Diffusion coefficient of a lattice gas whose particles have two internal states

Each site of an infinite chain is empty (0) or holds one particle, in state X or Y. Strings of adjacent sites change at these rates:
X0 ⇌ 0X: 2 both ways
X ⇌ Y: 1/2 both ways
XX ⇌ YY: 1 both ways
In equilibrium the sites are independent, and 0, X, Y have probabilities 1/2, 1/4, 1/4. Particles are conserved, so there is no gap: if nothing else is conserved, hydrodynamics predicts that a wave of small wave number k relaxes at the rate Dk². Bound the Green–Kubo coefficient D.

Bounds are rounded outwards (lower ones down, upper ones up). Percentages come from the printed bounds, and the one after “at least” is rounded down.

The density is 1/2, and the particle number's variance per site is χ = 1/4. By the Varadhan–Spohn formula, Dχ is the infimum of ΣPc(d + δG)². The sum is over the forward moves, of probability P, rate c and particle displacement d, and δG is the change in any weighted count G of local patterns. G = 0 gives Dχ ≤ (1/8)(2) = 1/4, so D ≤ 1.

Upper bounds. Let N count a pattern, with * for any site. Scaling one count optimally removes b²/A, where b = ΣPc·d·δG and A = ΣPc·δG². For G = N(XY) − N(YX), the flux Pc splits by (d, δG), apart from (0, 0), as (0, −1): 3/64, (0, 1): 3/64, (1, 0): 9/64, (1, 1): 3/32, (1, 2): 1/64. The distinct gains from a pattern of up to 3 sites that contains no 0, alone or less its mirror image:
G | b | A | D ≤
N(XY) | 1/16 | 17/128 | 0.8824
N(XXY) | 1/64 | 113/2048 | 0.9824
N(XY) − N(YX) | 1/8 | 1/4 | 0.7500
N(XXY) − N(YXX) | 1/32 | 23/256 | 0.9566
Together, N(XY) − N(YX), N(X*Y) − N(Y*X) and N(XYY) − N(YYX) have A = [[64,−16,20], [−16,80,12], [20,12,23]]/256 and b = (1/8, 0, 1/32). The weights −A⁻¹b = (−26/41, −7/41, 12/41) remove b·A⁻¹b, and give D ≤ 0.7196.

Lower bounds. Take other reversible rates a, of either sign, on the same moves, such that forward minus backward rates in a window equal h(window less its last site) − h(window less its first). Then ΣPa·δG = 0 for every G, and Cauchy–Schwarz gives Dχ ≥ (ΣPad)²/Σ(Pa²/c).
With each rule padded to 2 sites (an odd extra site goes on the right), take a = 1 for X0→0X, 1 for XX→YX, 1 for XY→YY, −1 for XX→YY, and otherwise 0. Then h = [X], where brackets test a pattern. So Dχ ≥ (1/8)²/(3/8), and D ≥ 1/6.
With each rule padded to 3 sites (an odd extra site goes on the right), take a = 2 for X00→0X0, 2 for X0X→0XX, 2 for X0Y→0XY, 1 for 0XX→0YX, 1 for 0XY→0YY, −1 for XX0→XY0, −1 for YX0→YY0, and otherwise 0. Then h = 2[X*] − [XX] − [XY] + [YX] + [YY]. So Dχ ≥ (1/4)²/(1/2), and D ≥ 1/2.

Optimizing over all patterns, or all such rates, within a window:
sites | independent choices of a | D ≥ | D ≤ | seconds
2 | 1 | 0.1666 | 0.7500 | <0.01
3 | 3 | 0.5000 | 0.7131 | <0.01
4 | 10 | 0.6031 | 0.7049 | 0.05
5 | 28 | 0.6771 | 0.7032 | 0.7
6 | 87 | 0.6888 | – | 0.8

So 0.6888 ≤ D ≤ 0.7032, a width of 2.0% of the upper bound. The uncorrelated estimate G = 0 is too high by at least 42%. With the same rates at other densities (a on 5 sites, G on 4):
density | bound from G = 0 | D ≥ | D ≤
1/10 | 1.000 | 0.8966 | 0.9133
1/4 | 1.000 | 0.7877 | 0.8152
3/4 | 1.000 | 0.6130 | 0.6323
9/10 | 1.000 | 0.5868 | 0.5991